Handy–Bessis bounds for the potential r³ + 0.1r⁴ (three dimensions, ℓ = 3)

A particle in three dimensions has H = p² + V(r), with V = r³ + 0.1r⁴ and ħ = 2m = 1. Its angular momentum is ℓ = 3. Bound the lowest level of this sector, E₀.

Bounds, including derived ones, are rounded outwards (lower ones down, upper ones up). Widths come from the printed numbers.

The reduced radial function u obeys −u″ + Uu = Eu, with U = 12r⁻² + r³ + 0.1r⁴, and vanishes at the origin like r⁴. The lowest state has no node, so μₜ = ∫rᵗ Gu dr, with G = r⁴, are the moments of a positive measure. For a test function Gh, (H − E)Gh = GR with
  R = −h″ − 8r⁻¹h′ + (0.1r⁴ + r³ − E)h.
At E = E₀, ∫GRu dr = 0. Taking h = rᵗ gives
  0.1μₜ₊₄ + μₜ₊₃ − Eμₜ − t(t + 7)μₜ₋₂ = 0
With μ₀ = 1, in terms of E, μ₁, μ₋₁, μ₂ and μ₃,
  μ₄ = 10E − 10μ₃
  μ₅ = −100E + 10Eμ₁ + 80μ₋₁ + 100μ₃
  μ₆ = 180 + 1000E − 100Eμ₁ − 800μ₋₁ + 10Eμ₂ − 1000μ₃
  μ₇ = −1800 − 10000E + 300μ₁ + 1000Eμ₁ + 8000μ₋₁ − 100Eμ₂ + 10000μ₃ + 10Eμ₃

Their Hankel matrix must be positive, also when weighted by r⁻¹. For instance,
  μ₂μ₄ − μ₃² = 10Eμ₂ − 10μ₂μ₃ − μ₃² ≥ 0
  μ₃μ₅ − μ₄² = −100E² + 100Eμ₃ + 10Eμ₁μ₃ + 80μ₃μ₋₁ ≥ 0
Where that fails, some h has R > 0, which the integral above forbids at E₀. At E = 12.3,
  h = r⁴ − 12r³ + 54r² − 108r + 81.2
  h′ = 4r³ − 36r² + 108r − 108
  h″ = 12r² − 72r + 108
  R = 0.1r⁸ − 0.2r⁷ − 6.6r⁶ + 43.2r⁵ − 112.18r⁴ + 228.8r³ − 708.2r² + 1688.4r − 1970.76 + 864r⁻¹
R is positive for r > 0, with minimum 0.064 at r ≈ 2.31. As h > 0 too, the local energy E + R/h exceeds E, and E₀ > 12.3 (Barta).
At E = 13.3,
  h = r⁶ − 14.3r⁵ + 82r⁴ − 235r³ + 333.4r² − 177.45r − 19.18
  h′ = 6r⁵ − 71.5r⁴ + 328r³ − 705r² + 666.8r − 177.45
  h″ = 30r⁴ − 286r³ + 984r² − 1410r + 666.8
  R = 0.1r¹⁰ − 0.43r⁹ − 6.1r⁸ + 58.5r⁷ − 214.96r⁶ + 505.845r⁵ − 1347.968r⁴ + 3964.32r³ − 8042.22r² + 9410.085r − 5746.106 + 1419.6r⁻¹
R is positive for r > 0, with minimum 0.081 at r ≈ 2.53. Here h changes sign at r ≈ 2.66. Kept only where h < 0, so that hR < 0, the test function is a trial state of energy below E, so E₀ < 13.3.
The table has the best bounds found as more moments are used, each with an exactly checked h. Diagonalization guides the search for E. The interval's width is relative to the first excitation energy in this sector, E₁ − E₀ ≈ 8.03.

moments up to | matrix size | E₀ | width | seconds
r⁴ | 3 | ≥ −0.1 | — | 0.04
r⁶ | 4 | ≥ 10.0 | — | 0.06
r⁸ | 5 | [12.5, 20.1] | 0.95 | 0.1
r¹⁰ | 6 | [12.6, 13.26] | 0.082 | 0.1
r¹² | 7 | [13.05, 13.22] | 0.021 | 0.1
r¹⁴ | 8 | [13.093, 13.124] | 0.0039 | 0.2
r¹⁶ | 9 | [13.1041, 13.1087] | 5.7×10⁻⁴ | 0.2
r²⁰ | 11 | [13.10706, 13.107230] | 2.1×10⁻⁵ | 0.3
r²⁴ | 13 | [13.1072010, 13.1072060] | 6.2×10⁻⁷ | 0.4
r²⁸ | 15 | [13.10720410, 13.10720422] | 1.5×10⁻⁸ | 0.5

With moments up to r¹⁰: without the matrix weighted by r⁻¹, only E₀ ≥ 6.0 is found. Any positive factor may multiply both the measure and the test function, which changes the recursion. With moments up to r¹⁰, and factors scaled to the diagonalized state's size:

factor | E₀ | width
exp(−r) | [12.97, 13.43] | 0.057
exp(−3r) | [12.94, 13.18] | 0.030
exp(−7r) | [12.90, 14.3] | 0.17
exp(−0.4r²) | [13.099, 13.17] | 0.0088
exp(−r²) | [13.1056, 13.1120] | 8.0×10⁻⁴
exp(−2r²) | [−92.2, 14.0] | 13

With the factor exp(−r²),
  R = −h″ + (4r − 8r⁻¹)h′ + (0.1r⁴ + r³ − 4r² + 18 − E)h
  0.1μₜ₊₄ + μₜ₊₃ − 4μₜ₊₂ + [2(2t + 9) − E]μₜ − t(t + 7)μₜ₋₂ = 0
At E = 13,
  h = r⁴ − 10r³ + 36r² − 25r + 50
  h′ = 4r³ − 30r² + 72r − 25
  h″ = 12r² − 60r + 72
  R = 0.1r⁸ − 10.4r⁶ + 73.5r⁵ − 143r⁴ − 20r³ + 224r² + 75r − 398 + 200r⁻¹
R is positive for r > 0, with minimum 1.2 at r ≈ 1.02. Also h > 0, so E₀ > 13.
At E = 13.114,
  h = r⁴ − 3.6r³ + 2.2r² − 4r − 11.1
  h′ = 4r³ − 10.8r² + 4.4r − 4
  h″ = 12r² − 21.6r + 4.4
  R = 0.1r⁸ + 0.64r⁷ − 7.38r⁶ + 16.2r⁵ + 6.976r⁴ − 55.8896r³ + 28.7492r² + 72.456r − 93.8346 + 32r⁻¹
R is positive for r > 0, with minimum 0.0093 at r ≈ 1.53. Here h changes sign at r ≈ 3.55, so E₀ < 13.114.

moments up to | E₀ with this factor | width | seconds
r⁴ | ≥ 11.5 | — | 0.04
r⁶ | [12.87, 13.9] | 0.13 | 0.06
r⁸ | [13.04, 13.1121] | 0.0090 | 0.1
r¹⁰ | [13.1056, 13.1120] | 8.0×10⁻⁴ | 0.1
r¹² | [13.10703, 13.10751] | 6.0×10⁻⁵ | 0.1
r¹⁴ | [13.107168, 13.1072091] | 5.1×10⁻⁶ | 0.2
r¹⁶ | [13.10720387, 13.1072071] | 4.0×10⁻⁷ | 0.2
r²⁰ | [13.10720413, 13.10720416] | 3.7×10⁻⁹ | 0.3

E₀ is concave in the coefficient of r⁴ in V, with slope ⟨r⁴⟩. The same method gives E₀ ≥ 12.8715922 at 0.07 and E₀ ≥ 13.332547 at 0.13. The chords to E₀ ≤ 13.10720416 at 0.1 put ⟨r⁴⟩ in [7.51, 7.86], and diagonalization gives 7.68.

Perturbation theory about the Coulomb potential −24/r, whose lowest state is r⁴ exp(−3r), multiplies that state by 1 + h₁ + h₂ + …, with
  h₁ = (2700r − 275r² − 110r³ − 45r⁴ − 3r⁵)/900
  h₂ = (3910938500r² − 818725600r³ − 246268575r⁴ − 72907380r⁵ + 20182050r⁶ + 8095950r⁷ + 1664145r⁸ + 157815r⁹ + 5103r¹⁰)/918540000
Its partial sums, of the terms as rounded, compare with the best bounds on E₀ as follows.

order | energy term | sum | (sum − nearer bound)/(E₁ − E₀)
0 and 1 | 14.5 | 14.50 | 0.17
2 | ≈ −4.64 | 9.86 | −0.40
3 | ≈ 32.14 | 42.00 | 3.6
4 | ≈ −514.68 | −472.68 | −60

Let E* be the lowest level for ℓ = 4. With test functions r⁵ exp(−r²) h,
  R = −h″ + (4r − 10r⁻¹)h′ + (0.1r⁴ + r³ − 4r² + 22 − E)h
  0.1μₜ₊₄ + μₜ₊₃ − 4μₜ₊₂ + [2(2t + 11) − E]μₜ − t(t + 9)μₜ₋₂ = 0
  μ₄ = −220 + 10E + 40μ₂ − 10μ₃
  μ₅ = 2200 − 100E − 260μ₁ + 10Eμ₁ + 100μ₋₁ − 400μ₂ + 140μ₃
  μ₆ = −30580 + 1400E + 2600μ₁ − 100Eμ₁ − 1000μ₋₁ + 5300μ₂ + 10Eμ₂ − 1800μ₃
At E = 16.2,
  h = r² − 0.6r + 6
  h′ = 2r − 0.6
  h″ = 2
  R = 0.1r⁶ + 0.94r⁵ − 4r⁴ + 8.4r³ − 10.2r² − 5.88r + 12.8 + 6r⁻¹
R is positive for r > 0, with minimum 0.47 at r ≈ 1.71. Also h > 0, so E* > 16.2.
At E = 16.667,
  h = r⁴ − 3r³ + 0.3r² − 2.8r − 15.3
  h′ = 4r³ − 9r² + 0.6r − 2.8
  h″ = 12r² − 18r + 0.6
  R = 0.1r⁸ + 0.7r⁷ − 6.97r⁶ + 12.02r⁵ + 15.803r⁴ − 56.099r³ + 13.1999r² + 81.8676r − 88.1949 + 28r⁻¹
R is positive for r > 0, with minimum 0.047 at r ≈ 1.53. Here h changes sign at r ≈ 3.50, so E* < 16.667.
Moments up to r²⁰ put E* in [16.65528088, 16.65528091], and E* − E₀ in [3.54807672, 3.54807678].